Borromean windows of AAAAB and its parts, in barrier-ringed wells

Particles move in the three-dimensional continuum at zero total momentum, with H = Σkᵢpᵢ² + gΣxᵢⱼ v(rᵢⱼ), p = −i∇ and v(r) = −exp(−r²) + 0.05 exp(−(r/4)²). Here k = ħ²/2m is 1/4 for A and 1 for B, and x is 0 for AA and 1 for AB. Like particles are bosons. For AAB, AAAB and AAAAB, numbered as written, bound the critical g above which H has negative spectrum. Which can be bound while none of their parts is?

Bounds are rounded outwards (lower ones down, upper ones up), which can only narrow a proved window. The table's ratios come from the printed bounds, and are also rounded outwards.

Counting nodes at zero energy shows that p² + gv first binds at g₀ ∈ [3.8762, 3.8763]. So a pair binds at g₀(kᵢ + kⱼ)/x, which is in [4.845, 4.846] for AB.
If the kinetic energy T is at least Σaᵢⱼpᵢⱼ², with each pᵢⱼ conjugate to rᵢⱼ, then H ≥ 0 for g ≤ g₀ min(a/x). The naive shares (kᵢ + kⱼ)/(number of bodies − 1) drop each pair's overall motion, and Hall and Post's (kᵢ + kⱼ)(mᵢ + mⱼ)/Σm do not. Better still, take a simplex with squared edges Dᵢⱼ, put (Dⱼₗ − Dᵢₗ)/2Dᵢⱼ of each spectator's pₗ into pᵢⱼ, match T whenever pᵢ = −pⱼ and the rest vanish, and tune D until a is nearly proportional to x. Shares and their equations are exact rationals, used unrounded, and decimals of a/x are rounded down. In the other direction, a trial state has negative energy above g = ⟨T⟩/⟨−Σxv⟩.

AAB. For AB, the naive a/x = 5/8 gives 2.422, and Hall and Post's 25/36 gives 2.691. Edges D₁₂ = 300 and D₁₃ = 301 give p₁₂ = (p₁ − p₂)/2 and p₁₃ = (p₁ − p₃)/2 + (1/602)p₂. Matching needs
a₁₂ + 0.4967 a₁₃ ≈ 0.5
(1/4) a₁₂ + 1.2517 a₁₃ ≈ 1.25
so T ≈ 0.004415 p₁₂² + 0.9978 (p₁₃² + p₂₃²). Now a/x ≥ 0.9977, and nothing binds up to 3.867.

AAAB. For AB, the naive a/x = 5/12 gives 1.615, and Hall and Post's 0.4807 gives 1.863. Edges D₁₂ = 31 and D₁₄ = 29 give p₁₂ = (p₁ − p₂)/2 and p₁₄ = (p₁ − p₄)/2 − (1/29)(p₂ + p₃). Matching needs
(3/2) a₁₂ + 0.5713 a₁₄ ≈ 0.5
(1/2) a₁₂ + 1.4334 a₁₄ ≈ 1.25
so T ≈ 0.001355 (p₁₂² + p₁₃² + p₂₃²) + 0.8716 (p₁₄² + p₂₄² + p₃₄²). Now a/x ≥ 0.8715, and nothing binds up to 3.378.

AAAAB. For AB, the naive a/x = 5/16 gives 1.211, and Hall and Post's 0.3676 gives 1.424. Edges D₁₂ = 37 and D₁₅ = 33 give p₁₂ = (p₁ − p₂)/2 and p₁₅ = (p₁ − p₅)/2 − (2/33)(p₂ + p₃ + p₄). Matching needs
2 a₁₂ + (1369/2178) a₁₅ = 1/2
(3/4) a₁₂ + (2293/1452) a₁₅ = 5/4
so T = (2/1377) (p₁₂² + p₁₃² + p₁₄² + p₂₃² + p₂₄² + p₃₄²) + (121/153) (p₁₅² + p₂₅² + p₃₅² + p₄₅²). Now a/x ≥ 0.7908, and nothing binds up to 3.065.

Sums of correlated Gaussians (their number and time in brackets) give upper bounds. The last column is the critical g relative to the g at which one of the cluster's pairs first binds, so it is at most 1.
cluster | critical g ≥ | ≤, small basis | ≤, large basis | ratio
AAB | 3.867 | 4.188 (8, 0.2 s) | 4.186 (32, 0.9 s) | [0.797, 0.864]
AAAB | 3.378 | 3.742 (6, 0.1 s) | 3.740 (28, 3.0 s) | [0.697, 0.772]
AAAAB | 3.065 | 3.439 (6, 0.9 s) | 3.438 (28, 23 s) | [0.632, 0.710]
AAB is bound with no bound part for 4.186 < g ≤ 4.845. AAAB is bound with no bound part for 3.740 < g ≤ 3.867. AAAAB has negative spectrum before any pair does, but AAAB is only excluded up to 3.378, so which of them binds first is undecided.